Sum-rule bounds on the Van Vleck susceptibility of H₂SiF⁺

H₂SiF⁺ is planar (yz), with Si–F in that order along the twofold axis z. It has Si–H = 1.47 Å, Si–F = 1.57 Å and ∠HSiF = 116°. Ĥ is the Coulomb Hamiltonian of 8 electrons (16 more are frozen) in 8 orbitals: 2b₂² 2b₁² 7a₁² 3b₂² of Hartree–Fock (RHF) in aug-cc-pVDZ, and the 4 virtual combinations spanning their coupled response to a magnetic field along x. Its rounded integrals define a finite-basis problem, not the continuum one. Energies are in Eh, with totals counted from E(RHF) = −389.269 Eh. The Fock levels are 2b₂ −0.944 (86% on F), 2b₁ −0.928 (94% on F), 7a₁ −0.906 (36% on Si), 3b₂ −0.789 (58% on H), v₁ −0.056, v₂ 0.305, v₃ 1.095 and v₄ 1.267. Percentages are uncertified weights of orbitals on sets of like atoms and, below, of vectors in excitations i → a of the RHF determinant (only the largest are listed).

ψ is the lowest of 480 ¹A₁ states (in C₂v). An excited state n, at ω above it, has strength s = |⟨n|L_x|ψ⟩|², with the electrons' angular momentum taken about the centre of nuclear charge. Bound ξ_xx = ½Σs/ω in atomic units, from the sums m_k = Σsωᵏ, which are expectation values in ψ, and a sharp floor under ω. Bounds are rounded outwards. Widths are taken from the printed bounds; other table entries, intermediate steps and diagnostics use unrounded values.

L_x takes ψ into 444 excited ¹B₂ states, as 33% 2b₂ → v₃, 25% 2b₁ → v₄ and 24% 3b₂ → v₁. The lowest (98% 3b₂ → v₁) has ω ≥ Δ = 0.455. Both ψ and Δ come from an untimed diagonalization, and are then verified. The sums are m₀ = 22.3224, m₁ = 28.8940, m₂ = 45.2412 and m₃ = 76.3912. Putting every ω at Δ gives Unsöld's ξ_xx ≤ ½m₀/Δ = 11.161/0.455 ≈ 24.6. The mean is a₁ = m₁/m₀ = 1.2944, so by convexity ξ_xx ≥ 11.161/1.2944 ≈ 8.62. With the variance b₁² = m₂/m₀ − a₁² ≈ 0.3513, the worst case is a 2×2 matrix with elements a₁, b₁ and a* that has one level at Δ. That needs a* = 0.455 + 0.3513/(1.2944 − 0.455) ≈ 0.8735, so ξ_xx ≤ 11.161/(1.2944 − 0.3513/0.8735) ≈ 12.51. From m₃ the true element is a₂ ≈ 0.9797, and 11.161/(1.2944 − 0.3513/0.9797) ≈ 11.92 is a lower bound again. In general the sums through m_2k fix k Lanczos steps, and ξ_xx = ½m₀/(a₁ − b₁²/(a₂ − b₂²/…)). As the derivatives of 1/ω alternate in sign, this is too low when cut off after a_k (Gauss), and too high when closed by the a* that puts a pole at Δ (Radau):
k | a_k | b_k | a* | ξ_xx ≥ | ≤ | width/middle
1 | 1.294 | 0.5927 | 0.8735 | 8.62 | 12.51 | 37%
2 | 0.9797 | 0.2517 | 1.051 | 11.92 | 12.24 | 2.6%
3 | 1.413 | 0.9052 | 2.720 | 12.149 | 12.215 | 0.54%
4 | 3.737 | 1.489 | 2.634 | 12.193 | 12.210 | 0.14%
5 | 3.347 | 1.154 | 2.326 | 12.2054 | 12.2089 | 0.029%

The 5 steps take 1 ms. At k = 2, Gauss puts the rounded strengths 8.30 at 0.524 and 14.03 at 1.750, and Radau 6.64 at 0.455, 3.02 at 1.086 and 12.67 at 1.784. The uncertified spectrum's main lines are 6.48 at 0.456 (98% 3b₂ → v₁), 2.08 at 0.925 (96% 7a₁ → v₂) and 11.2 at 1.793 (78% 2b₁ → v₄). Radau's pole at Δ gives 60% of its bound, and the real level 58% of ξ_xx. The upper side has 8.1% of the unrounded slack.

For comparison, coupled Hartree–Fock with all electrons and all of aug-cc-pVDZ gives ξ_xx = 14.6 (uncertified).

Changing Si–F from 1.57 Å, with new orbitals:
Si–F | Δ | m₀ | a₁ | b₁ | ξ_xx at k = 1 | at k = 5
1.40 Å | 0.451 | 18.36 | 1.229 | 0.629 | [7.46, 11.24] | [10.9871, 10.9889]
1.80 Å | 0.457 | 29.12 | 1.366 | 0.538 | [10.6, 14.7] | [14.2567, 14.2629]
2.10 Å | 0.452 | 37.16 | 1.359 | 0.504 | [13.6, 18.4] | [17.4565, 17.4626]

So ξ_xx rises at each step from 1.40 Å to 2.10 Å.